Lower bounds from spin-reflection positivity for a nine-site piece of the triangular lattice in the attractive Hubbard model

The sites, with one orbital each, lie on a triangular grid:

   1   2   3
 4   5       6
   7   8   9

The 13 nearest-neighbour bonds are 1–2–3, 4–5, 7–8–9, 1–4, 1–5, 2–5, 3–6, 4–7, 5–7, 5–8 and 6–9. The Hamiltonian is H = −t Σ hᵢⱼ + U Σ nᵢ↑nᵢ↓, where hᵢⱼ = Σσ (c†ᵢσ cⱼσ + h.c.) hops along a bond. Here t = 1 and U = −2, so energies are in units of t.

E(N) is the lowest energy of this finite lattice model with N electrons. We certify E(10) and its even neighbours.

Bounds are rounded outwards (lower ones down, upper ones up), unless marked ≈. Differences and percentages come from the printed numbers, and errors marked < are rounded up.

Every multiplet of 10 electrons has a state with five of each spin. Its amplitudes form a 126×126 matrix W, indexed by the up and down occupations a and b. H acts as L(W) = TW + WT + D∘W, where T is the one-body operator for five spinless fermions, ∘ multiplies entries and D(a, b) = −2a·b. So D is minus a Gram matrix.

Replacing a Hermitian W by |W| can't raise that term and changes no other, so some lowest state has W₀ ⪰ 0 (Lieb). If W ≻ 0 and L(W) ⪰ eW, then E(10) tr(W₀W) = tr(W₀L(W)) ≥ e tr(W₀W). This matrix form of Barta's bound needs only 126×126 factorizations for 15,876 amplitudes. The one-electron levels are −3.295, −1.580, −1.414, −0.091, 0, 1.259, 1.414, 1.555 and 2.153. W = 1 has L(W) = 2T − 10, so the lowest five give e ≈ 2×(−6.380) − 10 = −22.760. The best determinant found gives −18.46487 and a converged Lanczos vector −18.96601. Errors below are measured from the latter, as shares of the correlation energy between the two, 0.50114.

The matrix exp(−βT) is a number-projected BCS state, and multiplying its entries by exp(−gD), a Gutzwiller factor, keeps it positive. With tr W² = 1 and δ = 10⁻⁷ added to the diagonal, the largest e and the Rayleigh quotient bracket E(10) (a dash is below −100):

β | g = 0 | g = 0.05 | g = 0.1 | g = 0.2 | g = 0.3
0.3 | [−20.4, −16.0] | [−20.5, −15.7] | [−20.7, −15.3] | [−20.9, −14.6] | [−21.2, −13.9]
0.5 | [−19.71, −17.5] | [−19.79, −17.3] | [−19.94, −17.0] | [−20.3, −16.4] | [−20.6, −15.6]
0.7 | [−46, −18.16] | [−20.1, −18.10] | [−19.53, −17.96] | [−19.82, −17.4] | [−20.2, −16.7]
1.5 | [–, −18.59] | [−48, −18.78] | [−24.8, −18.874] | [−19.29, −18.80] | [−19.51, −18.41]
3 | [–, −18.45] | [−63, −18.68] | [−39, −18.83] | [−32, −18.888] | [−28.0, −18.63]
10 | [–, −18.42] | [–, −18.65] | [–, −18.80] | [–, −18.872] | [–, −18.63]

The best lower bound here, at β = 1.5 and g = 0.2, errs by 65%, and the best upper bound, at β = 3 and g = 0.2, by 16%. The latter state's own lower bound is worse than that of W = 1. Lanczos vectors grown from W = 1 needn't be positive, so δ is tuned for their lower bounds.

steps | least eigenvalue of W | δ | E(10) ≥ | error | E(10) ≤ | error
4 | −0.03 | 0.1 | −20.21 | 248% | −17.470 | 299%
8 | −0.01 | 0.1 | −19.38 | 83% | −18.916 | 10%
12 | −7×10⁻⁴ | 0.003 | −19.22 | 51% | −18.96509 | 0.18%
16 | −5×10⁻⁵ | 0.001 | −19.10 | 27% | −18.96595 | 0.012%
24 | 2×10⁻⁵ | 3×10⁻⁵ | −18.9688 | 0.56% | −18.96601 | <0.002%

After 64 Lanczos steps, W's eigenvalues begin 0.940, 0.168, 0.138, 0.126 and 0.117. With δ = 10⁻⁷ it proves −18.96602 ≤ E(10) ≤ −18.96601, in 0.05 s. Other sectors go the same way.

N | size of W | free electrons | E(N) ≥ | E(N) ≤ | E(N) − E(N − 2)
4 | 36 | −9.750 | −11.1469 | −11.1468 | –
6 | 84 | −12.578 | −15.0624 | −15.0623 | [−3.9156, −3.9154]
8 | 126 | −12.760 | −17.1506 | −17.1505 | [−2.0883, −2.0881]
10 | 126 | −12.760 | −18.9661 | −18.9660 | [−1.8156, −1.8154]
12 | 84 | −10.242 | −19.1350 | −19.1349 | [−0.1690, −0.1688]
14 | 36 | −7.414 | −19.0876 | −19.0875 | [0.0473, 0.0475]

So at N = 10 the next pair costs 1.6464 to 1.6468 more than the last, against 2.518 for free electrons.